A sum of squares for the ionic Hubbard model on a square pyramid

The operator cᵢσ removes an electron of spin σ, with nᵢσ = c†ᵢσcᵢσ and nᵢ = nᵢ↑ + nᵢ↓. Summing over both spins, over all sites and over the bonds 1–2, 1–4, 1–5, 2–3, 2–5, 3–4, 3–5, 4–5, H = −Σ t(c†ᵢσcⱼσ + h.c.) + Σ U nᵢ↑nᵢ↓ + Σ ε nᵢ. There are N particles. Enclose the lowest eigenvalue E₀ for
  (a) t = −1 on 1–2, 1–4, 2–3, 3–4 and 2 elsewhere; U = 1; ε = 4 on site 5 and 0 elsewhere; N = 6
  (b) t = 1; U = 2; ε = −3 on site 5 and 0 elsewhere; N = 6

Bounds are rounded outwards (lower ones down, upper ones up). Unless stated otherwise, percentages come from the rounded numbers as printed.

(a) The aim is to write the energy as a constant plus squares A†A, whose means cannot be negative. H is unchanged by complex conjugation, ↑ ↔ ↓ and the site permutations (1 2 3 4) and (1 3). Average the ground state over the group that these generate, and write ≃ between operators that then have equal means. Then H ≃ 8n₅↑ + 16c†₁↑c₂↑ − 32c†₁↑c₅↑ + 4n₁↑n₁↓ + n₅↑n₅↓. Take
  A₁ = 5c₁↑ + 4c₂↑ + 4c₃↑ + 4c₄↑ − 10c₅↑
    A₁†A₁ = 25n₁↑ + 16n₂↑ + 16n₃↑ + 16n₄↑ + 100n₅↑ + (20c†₁↑c₂↑ + 20c†₁↑c₃↑ + 20c†₁↑c₄↑ − 50c†₁↑c₅↑ + 16c†₂↑c₃↑ + 16c†₂↑c₄↑ − 40c†₂↑c₅↑ + 16c†₃↑c₄↑ − 40c†₃↑c₅↑ − 40c†₄↑c₅↑ + h.c.) ≃ 73n₁↑ + 100n₅↑ + 144c†₁↑c₂↑ + 72c†₁↑c₃↑ − 340c†₁↑c₅↑
  A₂ = c†₁↑ − c†₂↑ + c†₃↑ − c†₄↑
    A₂†A₂ = 4 − n₁↑ − n₂↑ − n₃↑ − n₄↑ + (c†₁↑c₂↑ − c†₁↑c₃↑ + c†₁↑c₄↑ + c†₂↑c₃↑ − c†₂↑c₄↑ + c†₃↑c₄↑ + h.c.) ≃ 4 − 4n₁↑ + 8c†₁↑c₂↑ − 4c†₁↑c₃↑
  A₃ = 8c†₂↑ + 7c†₄↑ + 8c†₅↑
    A₃†A₃ = 177 − 64n₂↑ − 49n₄↑ − 64n₅↑ − (56c†₂↑c₄↑ + 64c†₂↑c₅↑ + 56c†₄↑c₅↑ + h.c.) ≃ 177 − 113n₁↑ − 64n₅↑ − 112c†₁↑c₃↑ − 240c†₁↑c₅↑
  A₄ = c†₂↑c†₂↓ (a Q condition, as squares of pairs c†c† are called)
    A₄†A₄ = 1 − n₂↑ − n₂↓ + n₂↑n₂↓ ≃ 1 − 2n₁↑ + n₁↑n₁↓
  (Σn − 6) ≃ −6 + 8n₁↑ + 2n₅↑, whose mean is 0
Let W = 3A₁†A₁ + 26A₂†A₂ + A₃†A₃ + 161A₄†A₄ + 40(Σn − 6), and compare it with the energy term by term:
operator | coefficient in W | in 40H
c†₁↑c₂↑ | 3·144 + 26·8 = 640 | 640
c†₁↑c₅↑ | 3·(−340) − 240 = −1260 | −1280
n₁↑n₁↓ | 161 | 160
n₅↑n₅↓ | 0 | 40
n₅↑ | 3·100 − 64 + 40·2 = 316 | 320
n₁↑ | 3·73 + 26·(−4) − 113 + 161·(−2) + 40·8 = 0 | 0
c†₁↑c₃↑ | 3·72 + 26·(−4) − 112 = 0 | 0
1 | 26·4 + 177 + 161 + 40·(−6) = 202 | 0
So 40H ≃ W − 202 + 4n₅↑ − 20c†₁↑c₅↑ − n₁↑n₁↓ + 40n₅↑n₅↓. As ⟨W⟩ ≥ 0 and products of n's have means in [0, 1] and the other terms in [−½, ½], E₀ ≥ (−202 − 10 − 1)/40 = −5.325.

For an upper bound, fill the orthogonal orbitals (2, 2, 2, 2, 3), (0, 1, −1, 0, 0) and (−1, 0, 0, 1, 0) with both spins. Then γᵢⱼ = ⟨c†ᵢcⱼ⟩ for one spin is the sum of vᵢvⱼ/|v|² over the orbitals v, so γ₁₁ = γ₂₂ = γ₃₃ = γ₄₄ = 33/50, γ₅₅ = 9/25, γ₁₂ = γ₃₄ = 4/25, γ₁₄ = γ₂₃ = −17/50, γ₁₅ = γ₂₅ = γ₃₅ = γ₄₅ = 6/25. By Wick's theorem, ⟨nᵢnⱼ⟩ = γᵢᵢγⱼⱼ − γᵢⱼ², without the last term for opposite spins, so ⟨n₁↑n₁↓⟩ = ⟨n₂↑n₂↓⟩ = ⟨n₃↑n₃↓⟩ = ⟨n₄↑n₄↓⟩ = 1089/2500, ⟨n₅↑n₅↓⟩ = 81/625. This gives 8·(4/25) + 8·(−17/50) − 32·(6/25) = −228/25 from the hopping, 4·(1089/2500) + 81/625 = 234/125 from the interaction and 8·(9/25) = 72/25 from the site terms. So ⟨H⟩ = −4.368.

Hence −5.325 ≤ E₀ ≤ −4.368, a gap of 10% of the energy that the trial state gains by hopping (9.12). Numerically (uncertified) E₀ ≈ −4.6607, so the lower bound has 69% of the slack. Of the unrounded lower bound's slack in the ground state, in shares rounded to add up, the squares in turn hold 9%, under 1%, 10%, 31%, and the leftover terms 50%.

(b) Average as before. Then H ≃ −6n₅↑ − 16c†₁↑c₂↑ − 16c†₁↑c₅↑ + 8n₁↑n₁↓ + 2n₅↑n₅↓. Take
  A₁ = c₁↑ − c₂↑ + c₃↑ − c₄↑ + n₃↓c₃↑
    A₁†A₁ = n₁↑ + n₂↑ + n₃↑ + n₄↑ + 3n₃↑n₃↓ − (c†₁↑c₂↑ − c†₁↑c₃↑ + c†₁↑c₄↑ + c†₂↑c₃↑ − c†₂↑c₄↑ + c†₃↑c₄↑ − n₃↓c†₁↑c₃↑ + n₃↓c†₂↑c₃↑ + n₃↓c†₃↑c₄↑ + h.c.) ≃ 4n₁↑ − 8c†₁↑c₂↑ + 4c†₁↑c₃↑ + 3n₁↑n₁↓ − 4n₁↑c†₁↓c₂↓ + 2n₁↑c†₁↓c₃↓
  A₂ = 15c†₁↑ + 4c†₄↑ − 15n₁↓c†₁↑ − 2n₃↓c†₃↑
    A₂†A₂ = 241 − 225n₁↑ − 225n₁↓ + 4n₃↓ − 16n₄↑ + 225n₁↑n₁↓ − 4n₃↑n₃↓ − (60c†₁↑c₄↑ − 60n₁↓c†₁↑c₄↑ − 30n₃↓c†₁↑c₃↑ − 8n₃↓c†₃↑c₄↑ + 30n₁↓n₃↓c†₁↑c₃↑ + h.c.) ≃ 241 − 462n₁↑ − 120c†₁↑c₂↑ + 221n₁↑n₁↓ + 136n₁↑c†₁↓c₂↓ + 60n₁↑c†₁↓c₃↓ − 60n₁↑n₃↑c†₁↓c₃↓
  A₃ = c†₁↑ + c†₂↑ + c†₃↑ + c†₄↑ + 2n₅↓c†₅↑
    A₃†A₃ = 4 − n₁↑ − n₂↑ − n₃↑ − n₄↑ + 4n₅↓ − 4n₅↑n₅↓ − (c†₁↑c₂↑ + c†₁↑c₃↑ + c†₁↑c₄↑ + c†₂↑c₃↑ + c†₂↑c₄↑ + c†₃↑c₄↑ + 2n₅↓c†₁↑c₅↑ + 2n₅↓c†₂↑c₅↑ + 2n₅↓c†₃↑c₅↑ + 2n₅↓c†₄↑c₅↑ + h.c.) ≃ 4 − 4n₁↑ + 4n₅↑ − 8c†₁↑c₂↑ − 4c†₁↑c₃↑ − 4n₅↑n₅↓ − 16n₅↑c†₁↓c₅↓
  A₄ = c†₁↑ + c†₃↑ + 2c†₄↑ + 3c†₅↑ + n₂↓c†₂↑ − n₄↓c†₄↑ − n₅↓c†₅↑
    A₄†A₄ = 15 − n₁↑ + n₂↓ − n₃↑ − 4n₄↑ − 3n₄↓ − 9n₅↑ − 5n₅↓ − n₂↑n₂↓ + 3n₄↑n₄↓ + 5n₅↑n₅↓ − (c†₁↑c₃↑ + 2c†₁↑c₄↑ + 3c†₁↑c₅↑ + 2c†₃↑c₄↑ + 3c†₃↑c₅↑ + 6c†₄↑c₅↑ + n₂↓c†₁↑c₂↑ + n₂↓c†₂↑c₃↑ + 2n₂↓c†₂↑c₄↑ + 3n₂↓c†₂↑c₅↑ − n₄↓c†₁↑c₄↑ − n₄↓c†₃↑c₄↑ − 3n₄↓c†₄↑c₅↑ − n₅↓c†₁↑c₅↑ − n₅↓c†₃↑c₅↑ − 2n₅↓c†₄↑c₅↑ − n₂↓n₄↓c†₂↑c₄↑ − n₂↓n₅↓c†₂↑c₅↑ + n₄↓n₅↓c†₄↑c₅↑ + h.c.) ≃ 15 − 8n₁↑ − 14n₅↑ − 8c†₁↑c₂↑ − 2c†₁↑c₃↑ − 24c†₁↑c₅↑ + 2n₁↑n₁↓ + 5n₅↑n₅↓ − 4n₁↑c†₁↓c₃↓ + 8n₅↑c†₁↓c₅↓ + 2n₁↑n₃↑c†₁↓c₃↓
  (Σn − 6) ≃ −6 + 8n₁↑ + 2n₅↑, whose mean is 0
Let W = 33A₁†A₁ + A₂†A₂ + 16A₃†A₃ + 32A₄†A₄ + 81(Σn − 6):
operator | in W | in 48H
c†₁↑c₂↑ | 33·(−8) − 120 + 16·(−8) + 32·(−8) = −768 | −768
c†₁↑c₅↑ | 32·(−24) = −768 | −768
n₁↑n₁↓ | 33·3 + 221 + 32·2 = 384 | 384
n₅↑n₅↓ | 16·(−4) + 32·5 = 96 | 96
n₅↑ | 16·4 + 32·(−14) + 81·2 = −222 | −288
n₁↑ | 33·4 − 462 + 16·(−4) + 32·(−8) + 81·8 = −2 | 0
c†₁↑c₃↑ | 33·4 + 16·(−4) + 32·(−2) = 4 | 0
n₁↑c†₁↓c₃↓ | 33·2 + 60 + 32·(−4) = −2 | 0
n₁↑c†₁↓c₂↓ | 33·(−4) + 136 = 4 | 0
n₁↑n₃↑c†₁↓c₃↓ | −60 + 32·2 = 4 | 0
n₅↑c†₁↓c₅↓ | 16·(−16) + 32·8 = 0 | 0
1 | 241 + 16·4 + 32·15 + 81·(−6) = 299 | 0
So 48H ≃ W − 299 + 2n₁↑ − 66n₅↑ − 4c†₁↑c₃↑ − 4n₁↑c†₁↓c₂↓ + 2n₁↑c†₁↓c₃↓ − 4n₁↑n₃↑c†₁↓c₃↓. Thus E₀ ≥ (−299 − 66 − 2 − 2 − 1 − 2)/48 = −31/4 = −7.75.

For an upper bound, take the product (unnormalized; a ket lists its sites' occupations 0, ↑, ↓ or 2, and its own creation operators stand in the order of those sites, ↑ before ↓):
  2|20⟩ + 3|↑↓⟩ − 3|↓↑⟩ + 2|02⟩ on sites 1 and 2, with ⟨c†₁↑c₂↑⟩ = ⟨c†₁↓c₂↓⟩ = 6/13, ⟨n₁↑n₁↓⟩ = ⟨n₂↑n₂↓⟩ = 2/13
  |2↑↓⟩ − |2↓↑⟩ − 4|202⟩ + |↑2↓⟩ − 7|↑↓2⟩ − |↓2↑⟩ + 7|↓↑2⟩ − 4|022⟩ on sites 3, 4 and 5, with ⟨c†₃↑c₄↑⟩ = ⟨c†₃↓c₄↓⟩ = 55/134, ⟨c†₃↑c₅↑⟩ = ⟨c†₃↓c₅↓⟩ = ⟨c†₄↑c₅↑⟩ = ⟨c†₄↓c₅↓⟩ = 3/134, ⟨n₃↑n₃↓⟩ = ⟨n₄↑n₄↓⟩ = 9/67, ⟨n₅↑n₅↓⟩ = 65/67, ⟨n₅↑⟩ = ⟨n₅↓⟩ = 66/67
The blocks are created one after another. Between two of them, hopping has mean 0, and densities are independent. This gives −4·(6/13) − 4·(55/134) − 8·(3/134) = −3194/871 from the hopping, 4·(2/13) + 4·(9/67) + 2·(65/67) = 2694/871 from the interaction and −6·(66/67) = −396/67 from the site terms. So ⟨H⟩ = −5648/871 ≤ −6.4845.

Hence −7.75 ≤ E₀ ≤ −6.4845, a gap of 35% of the energy that the trial state gains by hopping (3.667). Numerically E₀ ≈ −6.8889, so the lower bound has 68% of the slack. The squares hold 14%, 50%, 3%, 14%, and the leftover terms 19%.